The equation of state of the spinless t–V model on the orthogonal-dimer chain

Spinless fermions move on an infinite one-dimensional lattice with sites A, B, C and D in each cell. Each cell's bonds, with the far end's cell offset in brackets, are of three types:
  α (sides): A–B, A–C, B–D, C–D, with t = 1, V = 2
  β (dimers): B–C, with t = 0.7, V = 1.4
  γ (dimers): D–A(1), with t = 0.7, V = 1.4
Each site has three bonds.

  H = Σ_bonds [−t T_ij + V n_i n_j],

with T_ij = c†_i c_j + h.c. and n_i = c†_i c_i. Let e(n) be the ground-state energy per site at n fermions per site. What do bounds on it prove about the chemical potential, the charge gap at n = 1/4 and phase separation?

Bounds are rounded outwards (lower ones down, upper ones up), and the lines' intercepts down; a tiny safety margin can shift even round values. Percentages come from the printed numbers.

Lower bounds come from Anderson's argument. In a symmetry-averaged state equivalent terms have equal means, so one cell of H − μ Σ n_i has the same mean as any cluster operator h with the same total coefficient for each type of term. That mean is at least the lowest level of h over all particle numbers. The equivalent sites are A ~ D and B ~ C. The coefficients are optimized on the sites D0 A1 B1 C1 D1 A2, and then on A0 B0 C0 D0 A1 B1 C1 D1 A2 B2 C2 D2 A3, in 3 s a point. Sites are named by position, so B1 is site B of cell 1. Upper bounds are from matrix-product states of bond dimension up to 56. The gap between the two is given relative to the energy that the upper bound gains over uncorrelated sites, filled at random.

At n = 1/4, with sites numbered from 1 as listed, the coefficients on six sites, at μ = −0.67, round to
  h = −4(T_23 + T_24 + T_35 + T_45)/4 − 0.7 T_34 − 0.7(T_12 + T_56)/2 + 8(n_2 n_3 + n_2 n_4 + n_3 n_5 + n_4 n_5)/4 + 1.4 n_3 n_4 + 1.4(n_1 n_2 + n_5 n_6)/2 − 0.06(n_1 + n_6)/2 + 1.4(n_2 + n_5)/2 + 1.34(n_3 + n_4)/2.
With 0, 1, 2, … fermions the lowest levels are about 0.00, −1.728, −1.727, −1.58, 0.99, 6.09, 13.48. The proved minimum gives e ≥ [−1.7280 − 0.67]/4 = −0.5995.

The table's other lower bounds, including all those on 13 sites, come from separate certificates that are not shown. Unless stated otherwise, what follows uses the better lower bound in each row. Each certificate holds at every density, as a line of slope μ below e(n).
n | lower bound, 6 sites | lower bound, 13 sites | upper bound | uncorrelated sites | gap | the better bound's line
1/8 | −0.3376 | −0.3285 | −0.3257 | 0.0422 | 0.76% | −0.0224 − 2.449n
1/4 | −0.5995 | −0.5936 | −0.5932 | 0.1688 | 0.052% | −0.3814 − 0.849n
3/8 | −0.5221 | −0.4983 | −0.4883 | 0.3797 | 1.2% | −1.1283 + 1.68n
1/2 | −0.1978 | −0.1770 | −0.1713 | 0.6750 | 0.67% | −1.759 + 3.164n
5/8 | 0.3044 | 0.3334 | 0.3423 | 1.0547 | 1.2% | −2.2954 + 4.206n
3/4 | 0.9161 | 0.9315 | 0.9339 | 1.5188 | 0.41% | −3.4215 + 5.804n
7/8 | 1.7601 | 1.7705 | 1.7741 | 2.0672 | 1.2% | −4.5575 + 7.232n
Exactly, e(0) = 0 and e(1) = 2.7.

Since e is convex, its slopes on either side of n lie between those of any chords to a lower and a higher density. The best chords give:
  n = 1/8: μ ≥ (−0.3285 − 0)/0.125 ≥ −2.63 and μ ≤ (−0.5932 + 0.3285)/0.125 ≤ −2.11
  n = 1/4: μ ≥ (−0.5936 + 0.3257)/0.125 ≥ −2.15 and μ ≤ (−0.4883 + 0.5936)/0.125 ≤ 0.85
  n = 3/8: μ ≥ (−0.4983 + 0.5932)/0.125 ≥ 0.75 and μ ≤ (−0.1713 + 0.4983)/0.125 ≤ 2.62
  n = 1/2: μ ≥ (−0.1770 + 0.4883)/0.125 ≥ 2.49 and μ ≤ (0.3423 + 0.1770)/0.125 ≤ 4.16
  n = 5/8: μ ≥ (0.3334 + 0.1713)/0.125 ≥ 4.03 and μ ≤ (0.9339 − 0.3334)/0.125 ≤ 4.81
  n = 3/4: μ ≥ (0.9315 − 0.3423)/0.125 ≥ 4.71 and μ ≤ (1.7741 − 0.9315)/0.125 ≤ 6.75
  n = 7/8: μ ≥ (1.7705 − 0.9339)/0.125 ≥ 6.69 and μ ≤ (2.7 − 1.7705)/0.125 ≤ 7.44
The charge gap at n = 1/4, the jump of the slope, is at most 0.85 + 2.15 = 3. Chords cannot show that it is positive.

If two densities coexist, e is linear between them. That rules out these pairs, and any that enclose them:
  0 and 1/4: mixed with weights 1/2 and 1/2, they have energy at least −0.2968, but e(1/8) ≤ −0.3257;
  1/8 and 3/8: mixed with weights 1/2 and 1/2, they have energy at least −0.4134, but e(1/4) ≤ −0.5932;
  1/4 and 1/2: mixed with weights 1/2 and 1/2, they have energy at least −0.3853, but e(3/8) ≤ −0.4883;
  3/8 and 5/8: mixed with weights 1/2 and 1/2, they have energy at least −0.0825, but e(1/2) ≤ −0.1713;
  1/2 and 3/4: mixed with weights 1/2 and 1/2, they have energy at least 0.3772, but e(5/8) ≤ 0.3423;
  5/8 and 7/8: mixed with weights 1/2 and 1/2, they have energy at least 1.0519, but e(3/4) ≤ 0.9339;
  3/4 and 1: mixed with weights 1/2 and 1/2, they have energy at least 1.8157, but e(7/8) ≤ 1.7741.

At a given μ the density minimizes e − μn. A line a + sn and a trial value Φ of e − μn then require a + (s − μ)n ≤ Φ.
  At μ = −0.5 the state with n = 1/4 reaches −0.4682, so n ≥ (−0.4682 + 0.3814)/(−0.849 + 0.5) ≥ 0.24 and n ≤ (−0.4682 + 1.1283)/(1.68 + 0.5) ≤ 0.31.
  At μ = 1.5 the state with n = 3/8 reaches −1.0508, so n ≥ (−1.0508 + 0.3814)/(−0.849 − 1.5) ≥ 0.28 and n ≤ (−1.0508 + 1.7590)/(3.164 − 1.5) ≤ 0.43.
  At μ = 3.5 the state with n = 1/2 reaches −1.9213, so n ≥ (−1.9213 + 1.7590)/(3.164 − 3.5) ≥ 0.48 and n ≤ (−1.9213 + 2.2954)/(4.206 − 3.5) ≤ 0.53.
  At μ = 5.5 the state with n = 3/4 reaches −3.1911, so n ≥ (−3.1911 + 2.2954)/(4.206 − 5.5) ≥ 0.69 and n ≤ (−3.1911 + 3.4215)/(5.804 − 5.5) ≤ 0.76.